The 0–0 Franck–Condon factor for ⁷⁴Ge³²S → ⁷⁴Ge³²S⁺

In the photoionization of ⁷⁴Ge³²S, each electronic state has a vibrational Hamiltonian H = −B d²/dρ² + V on ρ = r/rₑ > 0, where r is the bond length and z = 1 − 1/ρ. In cm⁻¹, for the reduced mass 22.319 u, without rotation or electron spin:

⁷⁴Ge³²S (¹Σ⁺): rₑ = 2.029 Å, B = 0.1835, V = 452200z² − 461000z³ − 591000z⁴ − 616000z⁵ + 23000000z⁶, fitted to CCSD(T)/def2-TZVPP energies from 1.83 to 2.31 Å.
⁷⁴Ge³²S⁺ (²Σ⁺): rₑ = 2.02 Å, B = 0.1851, V = 391900z² − 569000z³ − 353000z⁴ + 216000z⁵ + 20000000z⁶, fitted to CCSD(T)/def2-TZVPP energies from 1.84 to 2.32 Å.

Outside those ranges each V is only made to keep a single well. These rounded numbers define the problem. Use energy bounds to enclose q, the squared overlap in r of the two exact ground states. All claims are about this model, not about experiment.

Bounds, including any figure marked "at least", are rounded outwards (lower ones down, upper ones up), with Eckart's ε − L and α rounded up, and β − L down. Percentages, ratios and ⟨V⟩ (as ε less the kinetic energy) come from the printed numbers, but ε − L for several functions does not.

If a trial state has energy ε, and L ≤ E₀ and ε < β ≤ E₁, then Eckart's inequality limits its angle α from the ground state: sin²α ≤ (ε − L)/(β − L), in radians. A better L is Temple's, ε − σ²/(β − ε), where σ² is the energy variance. Kratzer's potential D(z − η)² supplies a first L, and β, through its levels D(1 − η)²(1 − g/n²), with g = D/B and n = v + ½ + √(g + ¼).

For ⁷⁴Ge³²S, V ≥ 368800(z − 0.0002)² − 0.08 (g = 2009800) gives L = 259.8, and V ≥ 368000z² gives β = 778.3. The state ρ^1567.77 exp(−1566ρ) has kinetic energy 0.1835·1566²/3134.54 = 143.5641 and ⟨V⟩ ≈ 144.0342, so ε ≤ 287.5983. Then sin²α ≤ 27.8/518.5, and α ≤ 0.234. Its energy variance is 41.66, so Temple's bound is L = 287.5134, which gives sin²α ≤ 0.0849/490.7 and α ≤ 0.0132. On a grid, uncertified, α = 0.0038.

For ⁷⁴Ge³²S⁺, V ≥ 297600z² (g = 1607800) gives L = 234.6, and V ≥ 300000(z − 0.0009)² − 2 gives β = 702.4. The state ρ^1452.1 exp(−1450ρ) has kinetic energy 0.1851·1450²/2903.2 = 134.050 and ⟨V⟩ ≈ 134.724, so ε ≤ 268.774. Then sin²α ≤ 34.2/467.8, and α ≤ 0.274. Its energy variance is 79.28, so Temple's bound is L = 268.591, which gives sin²α ≤ 0.183/433.8 and α ≤ 0.0206. On a grid, uncertified, α = 0.0055.

In r the trial states decay as exp(−771.80877r) and exp(−717.82178r), and peak at 2.0313 and 2.0229 Å. With I(n, k) = Γ(n)/kⁿ their overlap is

I(3020.87, 1489.63055)/√(I(3136.54, 1543.61754)·I(2905.2, 1435.64356)) ≈ 0.99331 ≈ cos 0.11574.

Angles between states obey the triangle inequality, so with Temple's bounds the exact states are 0.11574 ± 0.0338 apart, and 0.977 ≤ q ≤ 0.994. The table's later rows mix in neighbouring powers of ρ, equally on both sides, and θ is the angle between the two trial states.

functions | L from | ε − L of ⁷⁴Ge³²S | α of ⁷⁴Ge³²S | ε − L of ⁷⁴Ge³²S⁺ | α of ⁷⁴Ge³²S⁺ | θ | q | width/0.9865427 | time
1 | Kratzer | 27.8 | 0.234 | 34.2 | 0.274 | 0.1157 | [0.65, 1.00] | 35% | –
1 | Temple | 0.0849 | 0.0132 | 0.183 | 0.0206 | 0.11574 | [0.977, 0.994] | 1.7% | 5 ms
3 | Temple | 0.0848 | 0.0132 | 0.182 | 0.0205 | 0.11588 | [0.977, 0.994] | 1.7% | 8 ms
5 | Temple | 1.63×10⁻⁵ | 0.000183 | 8.90×10⁻⁵ | 0.000454 | 0.1162783 | [0.98639, 0.98669] | 0.030% | 10 ms
7 | Temple | 4.84×10⁻⁷ | 3.15×10⁻⁵ | 1.71×10⁻⁶ | 6.28×10⁻⁵ | 0.11627841 | [0.986518, 0.986562] | 0.0045% | 20 ms
9 | Temple | 1.89×10⁻⁹ | 1.97×10⁻⁶ | 3.51×10⁻⁸ | 9.00×10⁻⁶ | 0.11627841 | [0.9865376, 0.9865427] | 0.00052% | 20 ms

Three functions gain almost nothing over one. From 1 to 9 functions the sum of Temple's two gaps shrinks 7200000-fold, but that of the angles, which go as their square roots, only 3100-fold. In the last row ⁷⁴Ge³²S⁺ contributes 82% of the total. Harmonic states exp(−a(r − rₑ)²/2), with a₁ = 381.314 and a₂ = 356.600 Å⁻² and centres 0.009 Å apart, would give q = [2√(a₁a₂)/(a₁ + a₂)]·exp(−0.009²a₁a₂/(a₁ + a₂)) ≈ 0.98463, too low by at least 0.0019. Since q > ½, no other level of ⁷⁴Ge³²S⁺ can take a larger share than v = 0. The nine functions put the zero-point energies in [287.57411, 287.57412] and [268.72494, 268.72495], so it changes by an amount in [−18.84918, −18.84916] cm⁻¹.

Gaps and ratios use the printed bounds unless stated. Intermediate decimals and uncertified values are each rounded from full precision.